Quantum energy of scalar vibrations on a three-dimensional net with coordination 4 and 8 at T = 1/4

The infinite net has sites A and B in each cell (r₁,r₂,r₃). The bonds are A–A(1,0,0), A–A(0,1,0), A–A(1,−1,0), A–B, A–B(0,0,−1), B–B(0,1,0) and their translates, where a bare letter means cell 0. Each site has one displacement u, with mass 4 on A and 1 on B. Bonds have energy ½κ(u − u′)², with κ = 1 on every bond. With ħ and Boltzmann's constant 1, bound W, the excess of the quantum over the classical mean energy per mode.

Bounds are rounded outwards (lower ones down, upper ones up), and the gaps between them come from the printed numbers.

W is the mean of g = T(y coth y − 1), y = 2√x, over the eigenvalues x = ω² of D, the matrix of force constants with each row divided by the mass of its site. As a sum of 2Tx/(x + ν²) over Matsubara frequencies ν, g(x) has derivatives of alternating sign. The absolute entries of D map the site weights (1, 4) to (11/2, 26), at most 13/2 times as much, so x ≤ 13/2.

Site A has six springs to mass 4 and two springs to mass 1, so Dᵢᵢ = 2 and (D²)ᵢᵢ = 2² + 6×1/16 + 2×1/4 = 39/8.
Site B has two springs to mass 4 and two springs to mass 1, so Dᵢᵢ = 4 and (D²)ᵢᵢ = 4² + 2×1/4 + 2×1 = 37/2.

For k = 0, 1, …, the moments mₖ = ⟨xᵏ⟩ begin 1, 3, 187/16, 1713/32, 69165/256, 369433/256, 8163379/1024, 46056037/1024. The means of (13/2 − x)xᵏ begin 7/2, 125/16, 359/16, 19911/256, 160279/512, 1441879/1024.

A Gauss, Radau or Lobatto rule replaces the spectrum by a few weighted nodes with the same moments up to order K, fixing none, one or both ends of x's range as nodes. The others are the roots of a polynomial that is orthogonal under the weight which vanishes at those ends. The rule integrates a Hermite interpolant of g, whose remainder has one sign, so rules with a node at 0 give lower bounds and the others upper bounds.
K = 1: Lobatto gives (7/13) g(0) + (6/13) g(13/2), so W ≥ 0.473.
   Gauss gives g(3), so W ≤ 0.618.
K = 2: Radau gives (43/187) g(0) + (144/187) g(187/48), so W ≥ 0.568.
   Radau gives (196/239) g(125/56) + (43/239) g(13/2) ≈ 0.4107 + 0.1844, so W ≤ 0.596.
K = 3: Lobatto gives 0.11996 g(0) + 0.74979 g(359/125) + 0.13025 g(13/2) ≈ 0 + 0.4493 + 0.1335, so W ≥ 0.5828.
   Gauss, from the roots of 688x² − 4728x + 6143, gives 0.62852 g(1.7397) + 0.371476 g(5.13241) ≈ 0.26163 + 0.32801, so W ≤ 0.5897.
K = 4: Radau, from the roots of 98288x² − 757272x + 1196379, gives 0.06127 g(0) + 0.6580 g(2.219) + 0.2807 g(5.486) ≈ 0 + 0.3281 + 0.2586, so W ≥ 0.5867.
   Radau, from the roots of 71664x² − 397016x + 426779, gives 0.48967 g(1.459) + 0.42646 g(4.081) + 0.083874 g(13/2) ≈ 0.1781 + 0.3244 + 0.0860, so W ≤ 0.5885.
K = 5: Lobatto, from the roots of 6828464x² − 45910216x + 63873367, gives 0.04359 g(0) + 0.591953 g(1.96637) + 0.30578 g(4.7570) + 0.05868 g(13/2) ≈ 0 + 0.27010 + 0.25712 + 0.06014, so W ≥ 0.58736.
   Gauss, from the roots of 167552x³ − 1620208x² + 4302336x − 2940095, gives 0.281773 g(1.06037) + 0.497809 g(2.89672) + 0.220418 g(5.71279) ≈ 0.079430 + 0.300114 + 0.208348, so W ≤ 0.58790.

Gaps are relative to the last row's midpoint, W ≈ 0.588, and K = 9 is skipped.
K | W ≥ | W ≤ | gap/W
6 | 0.58763 | 0.58779 | 0.027%
7 | 0.587693 | 0.587739 | 0.0078%
8 | 0.587717 | 0.587730 | 0.0022%
10 | 0.5877233 | 0.5877246 | 0.00022%
11 | 0.58772376 | 0.58772413 | 6.3×10⁻⁵%
These rules and 16 exact moments took 0.09 s. The Wigner–Kirkwood series begins 1 − 187/180 + 571/315 − 1537/420 ≈ −1.886, with growing terms. At K = 8, knowing only x ≤ 13 gives W ≤ 0.587735, and having no ceiling W ≤ 0.587739, which multiply the gap by 1.4 and 1.7.

The derivatives of √x and ln x alternate too, so the K = 11 rules put the zero-point energy per mode at 0.83036 ≤ ⟨ω⟩/2 ≤ 0.83109. For the classical free energy T⟨ln(ω/T)⟩ they give only the upper bound 0.4613, since the lower rule has a node at ω = 0.